Counting the levels of a potential that changes its power

In the continuum in three dimensions, H = −∇² + V(r) (ħ = 1, mass ½), with V(r) = 30r²/√(1 + r²). For E = 70, 56 and 40, limit the number N(ℓ) of levels below E with angular momentum ℓ, and the total Σ(2ℓ + 1)N(ℓ).

Limits and their constants are rounded outwards to the digits shown (lower ones down, upper ones up), before being turned into whole counts. The tables' limits and the percentages come from the printed numbers.

In t = ln r, N(ℓ) counts the levels of −d²/dt² − q below −λ², where λ = ℓ + ½ and q = r²(E − V). At E = 70, q = 70r² − 30r⁴/√(1 + r²), which peaks at r ≈ 1.7 and vanishes at 2.51. As q ≤ 75.35 ≤ 9.5², only ℓ ≤ 8 can count (Hardy). Each nodal interval needs its own share of ∫q₊^p dt, where q₊ = max(q, 0) (Bargmann for p = 1, otherwise Glaser–Martin–Grosse–Thirring):
∫q₊ dt ≈ 84.3205, times 1/2, gives N ≤ 42.17/λ
∫q₊² dt ≈ 4311.0, times 3/16, gives N ≤ 808.4/λ³
∫q₊⁴ dt ≈ 1.6956×10⁷, times 945/8192, gives N ≤ 1956000/λ⁷
∫√q₊ dt ≈ 14.883, times 2/π, gives N ≤ 9.48, as V is monotonic (Calogero–Cohn)
Solvable wells in t, with y ∝ r^b, give both limits. Morse's c + A(2y − y²) has ⌈(√A − √(λ² − c))/|b| − ½⌉ levels. A negative count means none. Interval arithmetic proves:
(a) Aimed at ℓ = 0, y = (r/1.7)² allows q ≥ −0.05 + 75(2y − y²), so N ≥ ⌈3.830 − √(λ² + 0.05)/2⌉.
(b) Aimed at ℓ = 0, y = (r/1.7)^(3/2) allows q ≤ 77(2y − y²), so N ≤ ⌈5.350 − 2λ/3⌉.
The table has the three integral limits that depend on λ, which are to be rounded down, and the lettered ones, which are to be rounded up. Then come the range that all the limits prove, Calogero and Cohn's included, and the true N from a validated node count.
ℓ | p=1 | p=2 | p=4 | (a) | (b) | proved | N
0 | 84.4 | 6470 | 251000000 | 3.55 | 5.02 | 4–6 | 4
1 | 28.2 | 240 | 115000 | 3.07 | 4.35 | 4–5 | 4
2 | 16.9 | 51.8 | 3210 | 2.57 | 3.69 | 3–4 | 3
3 | 12.1 | 18.9 | 305 | 2.07 | 3.02 | 3–4 | 3
4 | 9.38 | 8.88 | 52.4 | 1.57 | 2.35 | 2–3 | 2
5 | 7.67 | 4.86 | 12.9 | 1.07 | 1.69 | 2 | 2
6 | 6.49 | 2.95 | 3.991 | 0.57 | 1.02 | 1–2 | 1
7 | 5.63 | 1.92 | 1.47 | 0.07 | 0.35 | 1 | 1
8 | 4.97 | 1.32 | 0.62 | −0.43 | −0.31 | 0 | 0
The total, 120, is bracketed by 4 + 12 + 15 + 21 + 18 + 22 + 13 + 15 = 120 and 6 + 15 + 20 + 28 + 27 + 22 + 26 + 15 = 159. For ℓ ≤ 8, Bargmann alone allows 711, and all the integrals 301. Numerically, as λ rises from ½, N drops at λ ≈ 2.41, 4.27, 6.06 and 7.82. These have Σλ ≈ 20.56 and Σλ³ ≈ 792.6, which are 49% and 98% of their Lieb–Thirring limits, 42.17 and 808.4.

At E = 56, q = 56r² − 30r⁴/√(1 + r²), which peaks at r ≈ 1.4 and vanishes at 2.07. As q ≤ 42.81 ≤ 7.5², only ℓ ≤ 6 can count. The integrals are about 47.450, 1377.7, 1749100 and 11.127, so N ≤ 23.73/λ, 258.4/λ³, 201800/λ⁷ and 7.09.
(a) Aimed at ℓ = 0, y = (r/1.4)² allows q ≥ 41(2y − y²), so N ≥ ⌈2.701 − λ/2⌉.
(b) Aimed at ℓ = 0, y = (r/1.4)^(3/2) allows q ≤ 43(2y − y²), so N ≤ ⌈3.872 − 2λ/3⌉.
ℓ | p=1 | p=2 | p=4 | (a) | (b) | proved | N
0 | 47.5 | 2070 | 25900000 | 2.45 | 3.54 | 3–4 | 3
1 | 15.9 | 76.6 | 11900 | 1.95 | 2.88 | 2–3 | 3
2 | 9.50 | 16.6 | 331 | 1.45 | 2.21 | 2–3 | 2
3 | 6.78 | 6.03 | 31.4 | 0.95 | 1.54 | 1–2 | 2
4 | 5.28 | 2.84 | 5.41 | 0.45 | 0.88 | 1 | 1
5 | 4.32 | 1.56 | 1.33 | −0.05 | 0.21 | 0–1 | 1
6 | 3.66 | 0.95 | 0.42 | −0.55 | −0.46 | 0 | 0
The total, 56, is bracketed by 3 + 6 + 10 + 7 + 9 = 35 and 4 + 9 + 15 + 14 + 9 + 11 = 62.

At E = 40, q = 40r² − 30r⁴/√(1 + r²), which peaks at r ≈ 1.1 and vanishes at 1.58. As q ≤ 18.96 ≤ 4.5², only ℓ ≤ 3 can count. The integrals are about 20.646, 264.94, 65908 and 7.3001, so N ≤ 10.33/λ, 49.68/λ³, 7603/λ⁷ and 4.65.
(a) Aimed at ℓ = 2, y = r² allows q ≥ −0.57 + 19(2y − y²), so N ≥ ⌈1.679 − √(λ² + 0.57)/2⌉.
(b) Aimed at ℓ = 0, y = (r/1.1)² allows q ≥ 18(2y − y²), so N ≥ ⌈1.621 − λ/2⌉.
(c) Aimed at ℓ = 0, y = (r/1.1)^(3/2) allows q ≤ 20(2y − y²), so N ≤ ⌈2.482 − 2λ/3⌉.
ℓ | p=1 | p=2 | p=4 | (a) | (b) | (c) | proved | N
0 | 20.7 | 398 | 974000 | 1.22 | 1.37 | 2.15 | 2–3 | 2
1 | 6.89 | 14.8 | 445 | 0.83 | 0.87 | 1.49 | 1–2 | 2
2 | 4.14 | 3.18 | 12.5 | 0.37 | 0.37 | 0.82 | 1 | 1
3 | 2.96 | 1.16 | 1.19 | −0.12 | −0.13 | 0.15 | 0–1 | 0
The total, 13, is bracketed by 2 + 3 + 5 = 10 and 3 + 6 + 5 + 7 = 21.